Landau levels with both Rashba and Dresselhaus coupling

An electron in the continuum plane has H = ½π² + 0.6(σ_xπ_y − σ_yπ_x) + 0.3(σ_xπ_x − σ_yπ_y) + 0.25σ_z, with π = p + 0.25(−y, x) for a field B = 0.5, Pauli matrices σ and ħ = m = e = 1. With n the Landau index, the parity (−1)ⁿσ_z is conserved. Enclose E, the third Landau level of parity −1.

Bounds, including intermediate ones, are rounded outwards (lower ones down, upper ones up). Relative gaps come from the printed numbers.

The state (n, σ_z) has energy ½(n + ½) + 0.25σ_z. The Rashba term joins (n, ↑) to (n + 1, ↓), with the squared element 2·0.5·0.6²(n + 1) = 0.36(n + 1). The Dresselhaus term joins (n, ↓) to (n + 1, ↑), with 0.09(n + 1). The sector is a chain with energies aᵢ and bonds bᵢ from i to i + 1:
i | n, spin | aᵢ | bᵢ²
0 | 0, ↓ | 0 | 0.09
1 | 1, ↑ | 1 | 0.72
2 | 2, ↓ | 1 | 0.27
3 | 3, ↑ | 2 | 1.44
4 | 4, ↓ | 2 | 0.45
5 | 5, ↑ | 3 | 2.16
6 | 6, ↓ | 3 | 0.63
7 | 7, ↑ | 4 | 2.88
8 | 8, ↓ | 4 | 0.81
9 | 9, ↑ | 5 | 3.6
10 | 10, ↓ | 5 | 0.99
11 | 11, ↑ | 6 | 4.32
12 | 12, ↓ | 6 | 1.17
13 | 13, ↑ | 7 | 5.04

Cutting the chain gives upper bounds. For lower bounds, Cauchy–Schwarz trades each bond b of the tail for shifts −w and −b²/w of its two sites. If the tail then stays above ε, there are at most as many levels below ε as negative pivots dᵢ = aᵢ − ε − bᵢ²/dᵢ₊₁.

Keep 6 sites, with w alternating between 1.1 and 0.29 from b₅ on. Site 6 becomes 3 − 0.29 − 2.16/1.1 ≥ 0.746, and site 7 becomes 4 − 1.1 − 0.63/0.29 ≥ 0.727. Every two sites these rise by 0.35 and 0.38. At ε = 0.684:
  d₅ = 2.316 − 1.1 ≈ 1.216
  d₄ = 1.316 − 0.45/1.216 ≈ 0.9459342
  d₃ = 1.316 − 1.44/0.9459342 ≈ −0.206305
  d₂ = 0.316 + 0.27/0.206305 ≈ 1.62474
  d₁ = 0.316 − 0.72/1.62474 ≈ −0.1271
  d₀ = −0.684 + 0.09/0.1271 ≈ 0.024
With two negative pivots, E ≥ 0.684. The plain cut at ε = 0.763 has
  d₅ = 2.237
  d₄ = 1.237 − 0.45/2.237 ≈ 1.03584
  d₃ = 1.237 − 1.44/1.03584 ≈ −0.15318
  d₂ = 0.237 + 0.27/0.15318 ≈ 1.9996
  d₁ = 0.237 − 0.72/1.9996 ≈ −0.1231
  d₀ = −0.763 + 0.09/0.1231 ≈ −0.032
With three negative pivots, E ≤ 0.763.

Keep 12 sites, with w alternating between 0.85 and 0.22 from b₁₁ on. Site 12 becomes 6 − 0.22 − 4.32/0.85 ≥ 0.6976470, and site 13 becomes 7 − 0.85 − 1.17/0.22 ≥ 0.8318181. Every two sites these rise by 0.15 and 0.18. At ε = 0.6899115:
  d₁₁ = 5.3100885 − 0.85 ≈ 4.4600885
  d₁₀ = 4.3100885 − 0.99/4.4600885 ≈ 4.08811981037
  d₉ = 4.3100885 − 3.6/4.08811981037 ≈ 3.42948808539
  d₈ = 3.3100885 − 0.81/3.42948808539 ≈ 3.073901646501
  d₇ = 3.3100885 − 2.88/3.073901646501 ≈ 2.373168477436
  d₆ = 2.3100885 − 0.63/2.373168477436 ≈ 2.044620621933
  d₅ = 2.3100885 − 2.16/2.044620621933 ≈ 1.253657797488
  d₄ = 1.3100885 − 0.45/1.253657797488 ≈ 0.951138872038
  d₃ = 1.3100885 − 1.44/0.951138872038 ≈ −0.20388600187
  d₂ = 0.3100885 + 0.27/0.20388600187 ≈ 1.634357933
  d₁ = 0.3100885 − 0.72/1.634357933 ≈ −0.130451473
  d₀ = −0.6899115 + 0.09/0.130451473 ≈ 0.00000022
With two negative pivots, E ≥ 0.6899115. The plain cut at ε = 0.6899126 has
  d₁₁ = 5.3100874
  d₁₀ = 4.3100874 − 0.99/5.310087 ≈ 4.1236498
  d₉ = 4.3100874 − 3.6/4.1236498 ≈ 3.43707437
  d₈ = 3.3100874 − 0.81/3.43707437 ≈ 3.0744218563
  d₇ = 3.3100874 − 2.88/3.0744218563 ≈ 2.3733259097
  d₆ = 2.3100874 − 0.63/2.3733259097 ≈ 2.0446371315
  d₅ = 2.3100874 − 2.16/2.0446371315 ≈ 1.2536652277
  d₄ = 1.3100874 − 0.45/1.2536652277 ≈ 0.9511398995
  d₃ = 1.3100874 − 1.44/0.9511398995 ≈ −0.203885466
  d₂ = 0.3100874 + 0.27/0.203885466 ≈ 1.63436031
  d₁ = 0.3100874 − 0.72/1.63436031 ≈ −0.13045193
  d₀ = −0.6899126 + 0.09/0.13045193 ≈ −0.0000033
With three negative pivots, E ≤ 0.6899126.

In exact arithmetic, with gaps relative to the cyclotron energy 0.5:
sites | first w | lower | upper | relative gap | seconds
3 | 0.51 | 0.2 | 1.9 | 3.4 | 0.03
4 | 1.6 | 0.5 | 1.7 | 2.4 | 0.03
5 | 0.41 | 0.66 | 0.85 | 0.38 | 0.04
6 | 1.1 | 0.684 | 0.763 | 0.16 | 0.03
8 | 0.97 | 0.6896 | 0.6940 | 0.0088 | 0.04
10 | 0.89 | 0.689910 | 0.690003 | 1.9e-4 | 0.04
12 | 0.85 | 0.6899115 | 0.6899126 | 2.2e-6 | 0.04
15 | 0.21 | 0.68991150907 | 0.68991150934 | 5.4e-10 | 0.04

The eigenstate's weights on sites 0 to 11 are about 0.0260, 0.1376, 0.0371, 0.2409, 0.3835, 0.1098, 0.0567, 0.0063, 0.0019, 1.3e-4, 2.9e-5 and 1.4e-6 (uncertified). They give ⟨σ_z⟩ ≈ −0.010.

The first three levels of each parity:
parity | level | lower | upper
+1 | 1 | −0.19818 | −0.19817
+1 | 2 | 0.33979 | 0.33980
+1 | 3 | 0.95649 | 0.95650
−1 | 1 | −0.18975 | −0.18974
−1 | 2 | 0.17354 | 0.17355
−1 | 3 | 0.68991 | 0.68992
The ground level has parity +1, and the first gap lies between 0.00842 and 0.00844, against 0.5 without spin–orbit coupling.